Josephson array at offset charge 1/2 on the maple-leaf lattice: moment bootstrap

On the infinite maple-leaf lattice (the 3.3.3.3.6 tiling, whose bonds form disjoint hexagons, disjoint triangles and dimers), each site has a phase θ and an integer charge n = −i∂/∂θ. A site has 2 hexagon bonds, 2 triangle bonds and 1 dimer bond. With ν = n − 1/2 and θ_ij = θ_i − θ_j,
H = ½ Σ ν_i² − 0.2 Σ_hexagon cos θ_ij − 0.1 Σ_triangle cos θ_ij − 0.2 Σ_dimer cos θ_ij.
Bound the ground-state energy per site, e.

Bounds and proved ranges are rounded outwards (lower ends down, upper ends up). Gaps come from the rounded bounds.

A first lower bound is an uncertainty relation. Let C + iS = 0.2 Σ_hexagon exp i(θ − θ_j) + 0.1 Σ_triangle exp i(θ − θ_j) + 0.2 exp i(θ − θ_dimer) around a site, so that C² + S² ≤ 0.64. For A = ν − i(0.6)S, A†A ≥ 0 reads ν² ≥ 0.6C − 0.36S². A site's energy is at least ½ν² − ½C ≥ 0.18C² − 0.2C − 0.1152, so e ≥ −0.171. Using instead ν² ≥ 1/4 and C ≤ 0.8 gives −0.275.

Trial states give the upper bounds −0.0177 from a mean-field product with ⟨n⟩ = 0.50 and |⟨exp iθ⟩| = 0.68; −0.0225 from a product of clusters of 4 sites.

The bootstrap works with the moments of a large periodic lattice's ground state, which stays a ground state when averaged over the space group, complex conjugation, the global phase and (θ, ν) → (−θ, −ν). Let 1 be a neighbour of site 0 across a hexagon bond, 2 be a neighbour across a triangle bond and 3 be a neighbour across a dimer bond, with a prime for another such neighbour, and average over the choices. Products are Weyl-ordered. Then
e = ½⟨ν²⟩ − 0.2⟨cos(θ₀ − θ₁)⟩ − 0.1⟨cos(θ₀ − θ₂)⟩ − 0.1⟨cos(θ₀ − θ₃)⟩.
Minimizing this under constraints that the ground state obeys gives a lower bound. For any operators O, the matrix ⟨O†O′⟩ is positive (positivity), and ⟨[H, O]⟩ = 0 (stationarity). As no O can lower the energy, the matrix G(O, O′) = ½⟨O†[H, O′] + O′†[H, O]⟩ is positive too (stability). For example,
⟨[H, ν₀ exp i(θ₀ − θ₁)]⟩ = −0.1 − 0.1⟨cos(θ₁ − θ₁′)⟩ − 0.1⟨cos(θ₁ − θ₂)⟩ − 0.1⟨cos(θ₁ − θ₃)⟩ − ⟨ν₀ν₁ cos(θ₀ − θ₁)⟩ + ⟨ν₀² cos(θ₀ − θ₁)⟩ + 0.1⟨cos(2θ₀ − 2θ₁)⟩ + 0.1⟨cos(2θ₀ − θ₁ − θ₁′)⟩ + 0.1⟨cos(2θ₀ − θ₁ − θ₂)⟩ + 0.1⟨cos(2θ₀ − θ₁ − θ₃)⟩ = 0
⟨[H, ν₀ exp i(θ₀ − θ₂)]⟩ = −0.05 − 0.2⟨cos(θ₁ − θ₂)⟩ − 0.05⟨cos(θ₂ − θ₂′)⟩ − 0.1⟨cos(θ₂ − θ₃)⟩ − ⟨ν₀ν₂ cos(θ₀ − θ₂)⟩ + ⟨ν₀² cos(θ₀ − θ₂)⟩ + 0.05⟨cos(2θ₀ − 2θ₂)⟩ + 0.2⟨cos(2θ₀ − θ₁ − θ₂)⟩ + 0.05⟨cos(2θ₀ − θ₂ − θ₂′)⟩ + 0.1⟨cos(2θ₀ − θ₂ − θ₃)⟩ = 0
G(ν, ν) = 0.2⟨cos(θ₀ − θ₁)⟩ + 0.1⟨cos(θ₀ − θ₂)⟩ + 0.1⟨cos(θ₀ − θ₃)⟩
G(exp(iθ), exp(iθ)) = 1/2
G(ν exp(iθ), ν exp(iθ)) = 1/8 + (3/2)⟨ν²⟩ + 0.2⟨cos(θ₀ − θ₁)⟩ + 0.1⟨cos(θ₀ − θ₂)⟩ + 0.1⟨cos(θ₀ − θ₃)⟩
G(exp(iθ), ν exp(iθ)) = 1/4 + ⟨ν²⟩

The first rung is positivity for the operators 1, ν₀, and ν_j and exp ±iθ_0j for the 5 neighbours j of site 0. Later rungs add stationarity and stability, which grow with the moments in use, and these groups of operators (not counting any that the first rung has):
phases (30 operators): exp iθ within three steps
far (41 operators): ν and exp iθ_ij on bonds with an end within one step
two-step (38 operators): exp iθ_ik for two-step paths ijk that contain site 0
doubles (10 operators): exp 2iθ_ij on bonds at site 0
kicks (32 operators): exp iθ_i times 1, ν_i, ν_j or exp iθ_ij on the same bonds
currents (20 operators): ν_i exp ±iθ_ij there
integers: ⟨O†N(N − 1)O′⟩ is positive for phase factors O, as N = n₀ or n₀ + n_j is a whole number
Each dual certificate is checked in interval arithmetic. Its residual is controlled by a priori bounds from ⟨ν²⟩ ≤ 1.1, which holds because e is at most the energy of n = 0.

Each row keeps the earlier constraints. Where there was a choice, the first column shows the gap that each candidate would leave, and the best was taken. Gaps to −0.0225 are relative to the best trial state's gain over the state n = 0, which is 1/8 + 0.0225 = 0.1475.
gap if added | added | moments | largest matrix | e ≥ | gap | seconds (other candidates excluded)
– | first rung | 30 | 17 | −0.1224 | 68% | 0.02
phases 68%, far 63%, two-step 57%, doubles 51%, kicks 41%, currents 41%, integers 62%, stationarity 68%, stability 68% | kicks | 137 | 32 | −0.0829 | 41% | 0.04
phases 39%, far 40%, two-step 40%, doubles 41%, currents 41%, integers 32%, stationarity 40%, stability 41% | integers | 283 | 32 | −0.0700 | 32% | 0.09
phases 28%, far 31%, two-step 31%, doubles 32%, currents 24%, stationarity 29%, stability 30% | currents | 301 | 37 | −0.0586 | 24% | 0.1
phases 19%, far 20%, two-step 19%, doubles 24%, stationarity 24%, stability 24% | phases | 490 | 56 | −0.0505 | 19% | 0.2
far 18%, two-step 18%, doubles 19%, stationarity 19%, stability 19% | two-step | 1338 | 75 | −0.0487 | 18% | 2
far 18%, doubles 18%, stationarity 18%, stability 18% | stationarity | 1338 | 75 | −0.0484 | 18% | 2
far 17%, doubles 17%, stability 17% | doubles | 1454 | 85 | −0.0479 | 17% | 2
far 17%, stability 17% | stability | 3214 | 85 | −0.0472 | 17% | 38
– | far | 3796 | 118 | −0.0466 | 16% | 58
The last rung has 427 stationarity equations. Its gap is 30% without integers, 21% without currents, 17% without two-step, 17% without doubles, 17% without stability, 17% without far, 17% without stationarity, 17% without kicks and 17% without phases.

Some optimal moments of the first and last rungs follow. They are uncertified, and quantities at an optimum use their unrounded values. Extremizing a moment on the last rung, with the energy held below the best trial state's, proves a range for it. A dash marks a first-rung moment that isn't in e, or a range that wasn't calculated.
moment | first rung | last rung | proved range
⟨ν²⟩ | 0.16 | 0.31 | 0.27 to 0.41
⟨cos(θ₀ − θ₁)⟩ | 0.51 | 0.51 | 0.36 to 0.57
⟨cos(θ₀ − θ₂)⟩ | 0.50 | 0.49 | 0.29 to 0.56
⟨cos(θ₀ − θ₃)⟩ | 0.508 | 0.516 | –
⟨ν₀ν₁⟩ | – | −0.055 | –
⟨cos(2θ₀ − 2θ₁)⟩ | – | 0.056 | –
At the last optimum, G(exp(iθ), ν exp(iθ))² ≤ G(exp(iθ), exp(iθ)) G(ν exp(iθ), ν exp(iθ)) reads 0.563² ≤ 0.500 × 0.798. In all, −0.0466 ≤ e ≤ −0.0225. Fitted to the last rung's moments, the operator A ≈ ν₀ − 0.26i Σ_hexagon sin θ_0j − 0.2i Σ_triangle sin θ_0j − 0.26i Σ_dimer sin θ_0j + 0.063i Σ_hexagon sin 2θ_0j + 0.077i Σ_triangle sin 2θ_0j + 0.071i Σ_dimer sin 2θ_0j has ⟨A†A⟩ = 0.030 before rounding, against 0.31 for its first term alone, so its square is a nearly tight constraint.

With kicks, integers, currents, phases and two-step added, at other Josephson couplings:
factor | e ≥ | trial state's e | ⟨ν²⟩
1/4 | 0.0897 | 0.0963 | 0.249 to 0.286
1/2 | 0.048 | 0.062 | 0.249 to 0.344
2 | −0.281 | −0.233 | 0.28 to 0.73
4 | −0.830 | −0.780 | 0.44 to 1.03